Rotating before bounding: a compass model on a graph of five sites and five bonds

Each site has a spin ½ with Pauli matrices X, Y, Z, and a string is a product of these. Enclose the lowest eigenvalue E₀ of
  (a) H = Z₁Z₂ + 3X₂X₃ + Y₂Y₄ + 3Z₃Z₄ + X₄X₅
  (b) H = X₁X₂ + Y₂Y₃ + Z₂Z₄ + X₃X₄ + Y₄Y₅
  (c) H = Y₁Y₂ + Z₂Z₃ + 3X₂X₄ + Y₃Y₄ + Z₄Z₅

Bounds, including intermediate ones, are rounded outwards (lower ones down, upper ones up). Percentages come from the rounded numbers as printed.

(a) A sum Σ aP of mutually anticommuting strings squares to Σ a², so it is at least −√(Σ a²). Splitting the terms into such groups,
  3X₂X₃ + 3Z₃Z₄ + Y₂Y₄ ≥ −√(9 + 9 + 1) = −√19
  Z₁Z₂ + X₄X₅ ≥ −2 (term by term)
and E₀ ≥ −2 − √19 ≥ −6.3589.

A unitary U = exp(iθG/2) keeps the spectrum but changes this bound, so G and θ can be chosen to improve it. A string P that anticommutes with G becomes U†PU = cP + i·sPG, where c = cos θ and s = sin θ. G = X₂Y₃Z₄ with c = 0.6, s = −0.8 sends
  Z₁Z₂ → 0.6Z₁Z₂ + 0.8Z₁Y₂Y₃Z₄, 3X₂X₃ → 1.8X₂X₃ + 2.4Z₃Z₄, 3Z₃Z₄ → 1.8Z₃Z₄ − 2.4X₂X₃, X₄X₅ → 0.6X₄X₅ − 0.8X₂Y₃Y₄X₅
and gives H′ = 0.6Z₁Z₂ + 0.8Z₁Y₂Y₃Z₄ − 0.6X₂X₃ + 4.2Z₃Z₄ + Y₂Y₄ + 0.6X₄X₅ − 0.8X₂Y₃Y₄X₅.

Grouping again,
  0.6Z₁Z₂ − 0.6X₂X₃ − 0.8X₂Y₃Y₄X₅ ≥ −1.167
  4.2Z₃Z₄ + 0.8Z₁Y₂Y₃Z₄ + Y₂Y₄ + 0.6X₄X₅ ≥ −4.432
so E₀ ≥ −5.599.

For an upper bound, use the original H and take these blocks side by side (unnormalized, with Z = 1 on ↑):
  |↑⟩ on site 1, with ⟨Z₁⟩ = 1
  3|↑↑↑⟩ − 2|↑↑↓⟩ + 3|↑↓↑⟩ − 2|↑↓↓⟩ − 2|↓↑↑⟩ + 7|↓↑↓⟩ − 6|↓↓↑⟩ + 2|↓↓↓⟩ on sites 2, 3 and 4, with ⟨Z₂⟩ = −67/119, ⟨X₄⟩ = −76/119, ⟨X₂X₃⟩ = −12/17, ⟨Y₂Y₄⟩ = −22/119, ⟨Z₃Z₄⟩ = −11/17
  |↑⟩ + |↓⟩ on site 5, with ⟨X₅⟩ = 1
A term's mean is the product of its parts' means in the blocks. This gives ⟨H⟩ = −67/119 + 3·(−12/17) − 22/119 + 3·(−11/17) − 76/119 = −648/119 ≤ −5.4453.

Hence −5.599 ≤ E₀ ≤ −5.4453, a gap of 2.8% of the trial energy's depth below the spectrum's mean (at 0). Numerically (uncertified) E₀ ≈ −5.4514, so the lower bound has 96% of the slack.

(b) Grouping the terms,
  X₁X₂ + Y₂Y₃ ≥ −√(1 + 1) = −√2
  X₃X₄ + Z₂Z₄ + Y₄Y₅ ≥ −√(1 + 1 + 1) = −√3
and E₀ ≥ −√2 − √3 ≥ −3.1463.

G = Y₂Z₃X₄ with c = 0.6, s = −0.8 sends
  X₁X₂ → 0.6X₁X₂ + 0.8X₁Z₂Z₃X₄, Y₂Y₃ → 0.6Y₂Y₃ + 0.8X₃X₄, X₃X₄ → 0.6X₃X₄ − 0.8Y₂Y₃, Y₄Y₅ → 0.6Y₄Y₅ − 0.8Y₂Z₃Z₄Y₅
and gives H′ = 0.6X₁X₂ + 0.8X₁Z₂Z₃X₄ − 0.2Y₂Y₃ + 1.4X₃X₄ + Z₂Z₄ + 0.6Y₄Y₅ − 0.8Y₂Z₃Z₄Y₅.

Grouping again,
  0.6X₁X₂ − 0.2Y₂Y₃ − 0.8Y₂Z₃Z₄Y₅ ≥ −1.02
  1.4X₃X₄ + 0.8X₁Z₂Z₃X₄ + Z₂Z₄ + 0.6Y₄Y₅ ≥ −1.99
so E₀ ≥ −3.01.

For an upper bound, use the original H and take these blocks side by side:
  |↑⟩ + |↓⟩ on site 1, with ⟨X₁⟩ = 1
  |↑↑↑⟩ + (−1 − 2i)|↑↑↓⟩ + (1 + 4i)|↑↓↑⟩ − 6|↑↓↓⟩ + (−2 − 4i)|↓↑↑⟩ + (3 + i)|↓↑↓⟩ + (−2 − 4i)|↓↓↑⟩ + 3|↓↓↓⟩ on sites 2, 3 and 4, with ⟨X₂⟩ = −43/59, ⟨Y₄⟩ = 44/59, ⟨Y₂Y₃⟩ = ⟨X₃X₄⟩ = −31/59, ⟨Z₂Z₄⟩ = −22/59
  |↑⟩ − i|↓⟩ on site 5, with ⟨Y₅⟩ = −1
This gives ⟨H⟩ = −43/59 − 31/59 − 22/59 − 31/59 + (44/59)·(−1) = −171/59 ≤ −2.8983.

Hence −3.01 ≤ E₀ ≤ −2.8983, a gap of 3.9% of the trial energy's depth below the spectrum's mean (at 0). Numerically E₀ ≈ −2.9093, so the lower bound has 90% of the slack.

(c) Grouping the terms,
  Y₁Y₂ + Z₂Z₃ ≥ −√(1 + 1) = −√2
  3X₂X₄ + Y₃Y₄ + Z₄Z₅ ≥ −√(9 + 1 + 1) = −√11
and E₀ ≥ −√2 − √11 ≥ −4.7309.

G = Z₂X₃Y₄ with c = 0.6, s = −0.8 sends
  Y₁Y₂ → 0.6Y₁Y₂ + 0.8Y₁X₂X₃Y₄, Z₂Z₃ → 0.6Z₂Z₃ + 0.8Y₃Y₄, Y₃Y₄ → 0.6Y₃Y₄ − 0.8Z₂Z₃, Z₄Z₅ → 0.6Z₄Z₅ − 0.8Z₂X₃X₄Z₅
and gives H′ = 0.6Y₁Y₂ + 0.8Y₁X₂X₃Y₄ − 0.2Z₂Z₃ + 1.4Y₃Y₄ + 3X₂X₄ + 0.6Z₄Z₅ − 0.8Z₂X₃X₄Z₅.

Grouping again,
  0.6Y₁Y₂ − 0.2Z₂Z₃ − 0.8Z₂X₃X₄Z₅ ≥ −1.02
  3X₂X₄ + 0.8Y₁X₂X₃Y₄ + 1.4Y₃Y₄ + 0.6Z₄Z₅ ≥ −3.459
so E₀ ≥ −4.479.

For an upper bound, use the original H and take these blocks side by side:
  |↑⟩ − i|↓⟩ on site 1, with ⟨Y₁⟩ = −1
  −2i|↑↑↑⟩ − 4|↑↑↓⟩ + 7|↑↓↑⟩ − 3i|↑↓↓⟩ + 6|↓↑↑⟩ − i|↓↑↓⟩ + 4i|↓↓↑⟩ − 2|↓↓↓⟩ on sites 2, 3 and 4, with ⟨Y₂⟩ = 76/135, ⟨Z₄⟩ = 5/9, ⟨X₂X₄⟩ = −32/45, ⟨Z₂Z₃⟩ = −11/27, ⟨Y₃Y₄⟩ = −52/135
  |↓⟩ on site 5, with ⟨Z₅⟩ = −1
This gives ⟨H⟩ = (−1)·(76/135) − 11/27 + 3·(−32/45) − 52/135 + (5/9)·(−1) = −182/45 ≤ −4.0444.

Hence −4.479 ≤ E₀ ≤ −4.0444, a gap of 11% of the trial energy's depth below the spectrum's mean (at 0). Numerically E₀ ≈ −4.0576, so the lower bound has 97% of the slack.